A ground-state bootstrap for the fully frustrated transverse-field Ising ladder

Each cell n ∈ ℤ has two spins ½, with Pauli matrices (Xₙ, Yₙ, Zₙ) and (X′ₙ, Y′ₙ, Z′ₙ), and

H = Σₙ [−XₙXₙ₊₁ + X′ₙX′ₙ₊₁ − 0.5 XₙX′ₙ − 1.5 (Zₙ + Z′ₙ)].

Without a trial state, bound ⟨Zₙ⟩ and the energy per cell, e, in every translation-invariant ground state.

Bounds are rounded outwards (lower ones down, upper ones up). Widths and percentages come from the printed bounds.

A ground state is stationary and no local operator A can lower its energy, so ⟨[H, A]⟩ = 0 and ⟨A†[H, A]⟩ ≥ 0. For example,

[H, Xₙ] = 2i(−1.5Yₙ),
[H, Zₙ] = 2i(0.5YₙX′ₙ + Xₙ₋₁Yₙ + YₙXₙ₊₁),
[H, X′ₙ] = 2i(−1.5Y′ₙ),
[H, Z′ₙ] = 2i(0.5XₙY′ₙ − X′ₙ₋₁Y′ₙ − Y′ₙX′ₙ₊₁).

A semidefinite program over locally translation-invariant density matrices on five spins (ordered 1, 1′, 2, …) gives only ⟨Zₙ⟩ ≥ −1. Each line adds one equation, or the real part of one inequality, rescaled and with its strings translated to the origin. It was picked for its gain and brevity, from up to 12 violated ones tried at that step. Its value at the previous optimum and the program's new bound follow. Any last steps that gained almost nothing are left out.
- A = 2X₁ + iY₁: ⟨15Z₁ + X₁X′₁ + 4X₁X₂⟩ ≥ 12 (was −15.00), and now ⟨Zₙ⟩ ≥ 0.552.
- A = 2X′₁ + 2iY′₁ + X₁Z′₁: ⟨3Z₁ + 22Z′₁ − X₁X′₁ − 6Y₁Y′₁ − 8X′₁X₂ − 20X′₁X′₂ − 8X₁X′₂ + 4X′₁X₂Z′₂ + 4X₁Z′₁X′₂⟩ ≥ 20 (was −31.65), and now ⟨Zₙ⟩ ≥ 0.580.
- A = X₁Y′₁: ⟨Z′₁ − 3X₁X′₁ + 3Y₁Y′₁ − 2X′₁X₂Z′₂ − 2X₁Z′₁X′₂⟩ = 0 (was −2.51), and now ⟨Zₙ⟩ ≥ 0.594.
- A = X₁Y₂: ⟨2Z₁ − 3X₁X₂ + 3Y₁Y₂ + X₁Z₂X′₂ + 2X₁Z₂X₃⟩ = 0 (was −1.21), and now ⟨Zₙ⟩ ≥ 0.615.

Starting afresh from ⟨Zₙ⟩ ≤ 1:
- A = Y₁X₂: ⟨2Z₁ − 3X₁X₂ + 3Y₁Y₂ + Z₁X′₁X₂ + 2X₁Z₂X₃⟩ = 0 (was 2.00), and now ⟨Zₙ⟩ ≤ 0.947.
- A = Y₁X′₁: ⟨Z₁ − 3X₁X′₁ + 3Y₁Y′₁ + 2Z₁X′₁X₂ + 2X₁Z₂X′₂⟩ = 0 (was 0.91), and now ⟨Zₙ⟩ ≤ 0.943.

Starting afresh from e ≤ 3.539:
- A = X₁X′₁ + iX₁Y′₁ − Y₁Y′₁: ⟨15Z₁ + 15Z′₁ + X₁X′₁ − 12Z₁Z′₁ + 4X₁X₂ − 8X′₁X′₂ + 4X′₁Z₂X′₂ + 4Z₁X′₁X′₂⟩ ≥ 12 (was −43.39), and now e ≤ 0.507.
- A = X₁ + iY₁ − Z₁X′₁: ⟨7Z₁ + 3Z′₁ + 5X₁X′₁ + 3Y₁Y′₁ − 4X′₁X₂ + 8X₁X₂ − 4X₁X′₂ + 2Z₁X′₁X₂ + 2X₁Z₂X′₂⟩ ≥ 8 (was −9.79), and now e ≤ 0.014.
- A = 2X′₁ + 2iY′₁ + iZ₁Y′₁: ⟨12Z₁ − 27Z′₁ − 4X₁X′₁ − 12Z₁Z′₁ − 4X₁X₂ + 20X′₁X′₂ + 8X′₁Z₂X′₂ + 8Z₁X′₁X′₂⟩ ≤ −24 (was 55.34), and now e ≤ −0.812.

The state may be averaged over complex conjugation and over the Pauli strings that commute with H, which settles many equations. With the remaining ones that fit the window (for single strings A within it), and the inequalities of all A on k adjacent spins, the bounds are as follows. Widths are those of e, relative to the estimate |e| ≈ 3.37425 from the trial state below.

spins | k | equations | ⟨Zₙ⟩ | e | width / |e| | time
4 | 1 | 2 | 0.586 to 0.993 | −3.630 to −3.000 | 19% | 0.08 s
5 | 2 | 16 | 0.677 to 0.940 | −3.5284 to −3.047 | 14% | 0.4 s
6 | 3 | 80 | 0.722 to 0.939 | −3.448 to −3.194 | 7.5% | 9 s

A matrix-product state of bond dimension 32 has ⟨Zₙ⟩ = 0.8735 and proves e ≤ −3.37425. On five spins:

conditions | ⟨Zₙ⟩
equations only | −0.940 to 0.940
equations, k = 1 | 0.662 to 0.940
equations, k = 2 | 0.677 to 0.940
e ≤ −3.37425 only | 0.491 to 0.996
equations, k = 2, e ≤ −3.37425 | 0.682 to 0.939

The interval from commutators, of width 0.263, is 1.9 times narrower than the one from the trial energy, of width 0.505. On five spins positivity alone gives e ≥ −3.5390, and commutators raise that to −3.5284, closing about 6% of its gap to −3.37425. Without a trial state, the best bounds are 0.722 ≤ ⟨Zₙ⟩ ≤ 0.939 and −3.448 ≤ e ≤ −3.194. They come from the first table's row for six spins. The programs' certificates are not printed.